The equation of state of the ionic t–V model on the chain of linked triangles

Spinless fermions move on an infinite one-dimensional lattice with sites A, B and C in each cell. Each cell's bonds, with the far end's cell offset in brackets, are of three types:
  α (in triangles): A–B, B–C, with t = 1
  β (in triangles): A–C, with t = 1
  γ (links): C–A(1), with t = 1.5
Coordination numbers are 3 for A and C, and 2 for B.

  H = Σ_bonds [−t T_ij + V n_i n_j] + Σ_sites ε n_i,

with T_ij = c†_i c_j + h.c. and n_i = c†_i c_i. Here V = −0.5; ε = −2 on A and C; ε = 2 on B. Let e(n) be the ground-state energy per site at n fermions per site. What do bounds on it prove about the chemical potential, the charge gap at n = 2/3 and phase separation?

Bounds are rounded outwards (lower ones down, upper ones up), the lines' intercepts down, trial values Φ up and the exact e(1) in the safe direction. Percentages come from the printed numbers.

Lower bounds come from Anderson's argument. In a symmetry-averaged state equivalent terms have equal means, so one cell of H − μ Σ n_i has the same mean as any cluster operator h with the same total coefficient for each type of term. That mean is at least the lowest level of h over all particle numbers. The equivalent sites are A ~ C. The coefficients are optimized on the sites A0 B0 C0 A1 B1 C1, and then on A0 B0 C0 A1 B1 C1 A2 B2 C2 A3 B3 C3 A4, in 4 s a point. Sites are named by position, so B1 is site B of cell 1. Upper bounds are from matrix-product states of bond dimension up to 56. The gap between the two is given relative to the energy that the upper bound gains over uncorrelated sites, filled at random so as to minimize just the on-site terms.

At n = 2/3, with sites numbered from 1 as listed, the coefficients on six sites, at μ = 0.47, round to
  h = −0.49(T_12 + T_56)/2 − 1.51(T_23 + T_45)/2 − (T_13 + T_46)/2 − 1.5 T_34 − 0.38(n_1 n_2 + n_5 n_6)/2 − 0.62(n_2 n_3 + n_4 n_5)/2 − 0.5(n_1 n_3 + n_4 n_6)/2 − 0.5 n_3 n_4 + 0.22(n_1 + n_6)/2 − 5.16(n_3 + n_4)/2 + 1.53(n_2 + n_5)/2.
With 0, 1, 2, … fermions the lowest levels are about 0.00, −4.26, −6.20, −6.318, −6.324, −5.91, −5.41. The proved minimum gives e ≥ [−6.3237 + 0.47 × 2]/3 ≥ −1.7946.

The table's other lower bounds, including all those on 13 sites, come from separate certificates that are not shown. Unless stated otherwise, what follows uses the better lower bound in each row. Each certificate holds at every density, as a line of slope μ below e(n).
n | lower bound, 6 sites | lower bound, 13 sites | upper bound | uncorrelated sites | gap | the better bound's line
1/9 | −0.5328 | −0.5246 | −0.5211 | −0.2315 | 1.2% | −0.0218 − 4.526n
1/6 | −0.7991 | −0.7678 | −0.7618 | −0.3542 | 1.5% | −0.0788 − 4.134n
1/3 | −1.3957 | −1.3532 | −1.3471 | −0.7500 | 1.0% | −0.4459 − 2.722n
4/9 | −1.6200 | −1.5944 | −1.5853 | −1.0370 | 1.7% | −0.8313 − 1.717n
1/2 | −1.7065 | −1.6722 | −1.6654 | −1.1875 | 1.4% | −1.0502 − 1.244n
2/3 | −1.7946 | −1.7916 | −1.7914 | −1.6667 | 0.16% | −2.103 + 0.467n
7/9 | −1.6488 | −1.6474 | −1.6466 | −1.5556 | 0.88% | −2.6943 + 1.346n
5/6 | −1.5750 | −1.5720 | −1.5710 | −1.5000 | 1.4% | −2.717 + 1.374n
8/9 | −1.4945 | −1.4937 | −1.4931 | −1.4444 | 1.2% | −2.7551 + 1.419n
Exactly, e(0) = 0 and e(1) = −4/3.

Since e is convex, its slopes on either side of n lie between those of any chords to a lower and a higher density. The best chords give:
  n = 1/9: μ ≥ (−0.5246 − 0)/(1/9) ≥ −4.73 and μ ≤ (−0.7618 + 0.5246)/(1/18) ≤ −4.26
  n = 1/6: μ ≥ (−0.7678 + 0.5211)/(1/18) ≥ −4.45 and μ ≤ (−1.3471 + 0.7678)/(1/6) ≤ −3.47
  n = 1/3: μ ≥ (−1.3532 + 0.7618)/(1/6) ≥ −3.55 and μ ≤ (−1.5853 + 1.3532)/(1/9) ≤ −2.08
  n = 4/9: μ ≥ (−1.5944 + 1.3471)/(1/9) ≥ −2.23 and μ ≤ (−1.6654 + 1.5944)/(1/18) ≤ −1.27
  n = 1/2: μ ≥ (−1.6722 + 1.5853)/(1/18) ≥ −1.57 and μ ≤ (−1.7914 + 1.6722)/(1/6) ≤ −0.71
  n = 2/3: μ ≥ (−1.7916 + 1.6654)/(1/6) ≥ −0.76 and μ ≤ (−1.6466 + 1.7916)/(1/9) ≤ 1.31
  n = 7/9: μ ≥ (−1.6474 + 1.7914)/(1/9) ≥ 1.29 and μ ≤ (−1.5710 + 1.6474)/(1/18) ≤ 1.38
  n = 5/6: μ ≥ (−1.5720 + 1.6466)/(1/18) ≥ 1.34 and μ ≤ (−1.4931 + 1.5720)/(1/18) ≤ 1.43
  n = 8/9: μ ≥ (−1.4937 + 1.5710)/(1/18) ≥ 1.39 and μ ≤ (−1.3333 + 1.4937)/(1/9) ≤ 1.45
The charge gap at n = 2/3, the jump of the slope, is at most 1.31 + 0.76 = 2.07. Chords cannot show that it is positive.

If two densities coexist, e is linear between them. That rules out these pairs, and any that enclose them:
  0 and 1/6: mixed with weights 1/3 and 2/3, they have energy at least −0.5119, but e(1/9) ≤ −0.5211;
  1/9 and 1/3: mixed with weights 3/4 and 1/4, they have energy at least −0.7318, but e(1/6) ≤ −0.7618;
  1/6 and 4/9: mixed with weights 2/5 and 3/5, they have energy at least −1.2638, but e(1/3) ≤ −1.3471;
  1/3 and 1/2: mixed with weights 1/3 and 2/3, they have energy at least −1.5659, but e(4/9) ≤ −1.5853;
  4/9 and 2/3: mixed with weights 3/4 and 1/4, they have energy at least −1.6437, but e(1/2) ≤ −1.6654;
  1/2 and 7/9: mixed with weights 2/5 and 3/5, they have energy at least −1.6574, but e(2/3) ≤ −1.7914;
  2/3 and 5/6: mixed with weights 1/3 and 2/3, they have energy at least −1.6452, but e(7/9) ≤ −1.6466;
  7/9 and 8/9: mixed with weights 1/2 and 1/2, they have energy at least −1.5706, but e(5/6) ≤ −1.5710;
  5/6 and 1: mixed with weights 2/3 and 1/3, they have energy at least −1.4925, but e(8/9) ≤ −1.4931.

At a given μ the density minimizes e − μn. A line a + sn and a trial value Φ of e − μn then require a + (s − μ)n ≤ Φ.
  At μ = −3.5 the state with n = 1/3 reaches −0.1804, so n ≥ (−0.1804 + 0.0788)/(−4.134 + 3.5) ≥ 0.16 and n ≤ (−0.1804 + 0.4459)/(−2.722 + 3.5) ≤ 0.35.
  At μ = −2 the state with n = 4/9 reaches −0.6964, so n ≥ (−0.6964 + 0.4459)/(−2.722 + 2) ≥ 0.34 and n ≤ (−0.6964 + 1.0502)/(−1.244 + 2) ≤ 0.47.
  At μ = −1 the state with n = 1/2 reaches −1.1654, so n ≥ (−1.1654 + 1.0502)/(−1.244 + 1) ≥ 0.47 and n ≤ (−1.1654 + 2.1030)/(0.467 + 1) ≤ 0.64.
  At μ = 0 the state with n = 2/3 reaches −1.7914, so n ≥ (−1.7914 + 1.0502)/(−1.244) ≥ 0.59 and n ≤ (−1.7914 + 2.1030)/0.467 ≤ 0.67.